A donor off centre in a square quantum well

An electron between hard walls at z = 0 and 1.5 has H = ½p² − 1/r, with r measured from z = 0.375 on the axis, in effective atomic units. In the continuum, enclose E, the lowest level with L_z = 0, measured from (2/9)π².

Bounds are rounded outwards (lower ones down, upper ones up), with the costs Δ rounded down, and θ and the lowest K up. Percentages come from the printed bounds, and the one after “at most” is rounded up.

With ρ the distance in the plane, 1/r ≤ 1/ρ gives the two-dimensional level n = 1/2, E ≥ −2.

Subband n is sin(nπz/1.5). The next six subbands, 2, 3, 4, 5, 6 and 7, cost 3, 8, 15, 24, 35 and 48 times (2/9)π² more than the lowest, or at least Δ = 6.57, 17.5, 32.8, 52.6, 76.7 and 105. Hydrogen's ground state gives ⟨1/r⟩ ≤ √(2⟨K⟩) for the whole kinetic energy K. The ratio of that bound to K's excess over the threshold falls as K grows. So in the higher subbands it is greatest at their lowest K, about 8.78, where it's √17.56/6.57 ≤ θ = 0.64. So 0.36Δ is left after the attraction. Let V(ρ) be the elements of 1/r from the lowest subband, with V₁ the diagonal one. Keeping that subband alone, the planar well of depth V₁ bounds E from above. Completing a square with each higher subband's remaining cost gives the deeper well W = V₁ + ΣV²/(0.36Δ), which bounds it from below. The table shows three of the V. Its W sums five, unrounded, and charges the rest of the variance to the sixth Δ.
ρ | 1/ρ | V₁ | V to 2 | V to 3 | V to 4 | variance of 1/r | W | 0.59/ρ + 0.441
0.06 | 16.7 | 4.26 | 3.0 | 1.1 | −0.43 | 15 | 8.51 | 10.3
0.09 | 11.1 | 3.72 | 2.3 | 0.71 | −0.38 | 7.5 | 6.18 | 7.00
0.1 | 10.0 | 3.58 | 2.2 | 0.61 | −0.36 | 6.2 | 5.67 | 6.34
0.2 | 5.00 | 2.68 | 1.2 | 0.14 | −0.21 | 1.5 | 3.25 | 3.39
0.3 | 3.33 | 2.17 | 0.70 | 8.3e-4 | −0.12 | 0.51 | 2.38 | 2.41
0.5 | 2.00 | 1.57 | 0.31 | −0.046 | −0.037 | 0.10 | 1.62 | 1.62
0.7 | 1.43 | 1.23 | 0.16 | −0.038 | −0.011 | 0.027 | 1.24 | 1.28
1 | 1.00 | 0.917 | 0.071 | −0.022 | −0.0015 | 0.0055 | 0.920 | 1.03
2 | 0.500 | 0.488 | 0.011 | −0.0044 | 5.2e-4 | 1.5e-4 | 0.488 | 0.736
The last column is proved to exceed W, so E ≥ −0.441 − 0.59²/(2·0.5²) ≥ −1.138. The mean squared separation along z is 2.25·(7/48 − 0.5/π²) ≈ 0.214, so far out V₁ ≈ 1/ρ − 0.107/ρ³.

Fine staircases put V₁'s level between −0.801 and −0.795, so E ≤ −0.795. All the V² add up to the variance of 1/r in the lowest subband, so W's sum can stop after a few terms, with the remainder charged to the next Δ:
terms | next Δ | lower | gap/binding | seconds
0 | 6.57 | −1.101 | 38% | 0.7
1 | 17.5 | −1.003 | 26% | 0.7
2 | 32.8 | −0.983 | 24% | 0.7
3 | 52.6 | −0.975 | 23% | 0.7
5 | 105 | −0.971 | 22% | 0.8
So one subband misses at most 23% of the binding energy, which is taken at the upper bound. The staircases' own error is 3.4% of the last gap.

The one-subband state has ⟨ρ⟩ ≈ 0.991 and ⟨V₁⟩ ≈ 1.23, and ⟨V²⟩/Δ is 0.29/6.57 ≈ 0.044 for 2, 0.025/17.5 ≈ 0.0014 for 3, 0.0070/32.8 ≈ 2.1e-4 for 4, 0.033/52.6 ≈ 6.3e-4 for 5 and 0.030/76.7 ≈ 3.9e-4 for 6 (uncertified).

Moving the donor (at the centre only odd n couple):
its z | θ | lower | upper | gap/binding
0.75 | 0.36 | −1.0740 | −1.0192 | 5.4%
0.5625 | 0.64 | −1.122 | −0.950 | 18%
0.375 | 0.64 | −0.971 | −0.795 | 22%
0.1875 | 0.64 | −0.7094 | −0.6446 | 10%
0 | 0.64 | −0.5557 | −0.5363 | 3.6%
−0.375 | 0.64 | −0.41384 | −0.40879 | 1.2%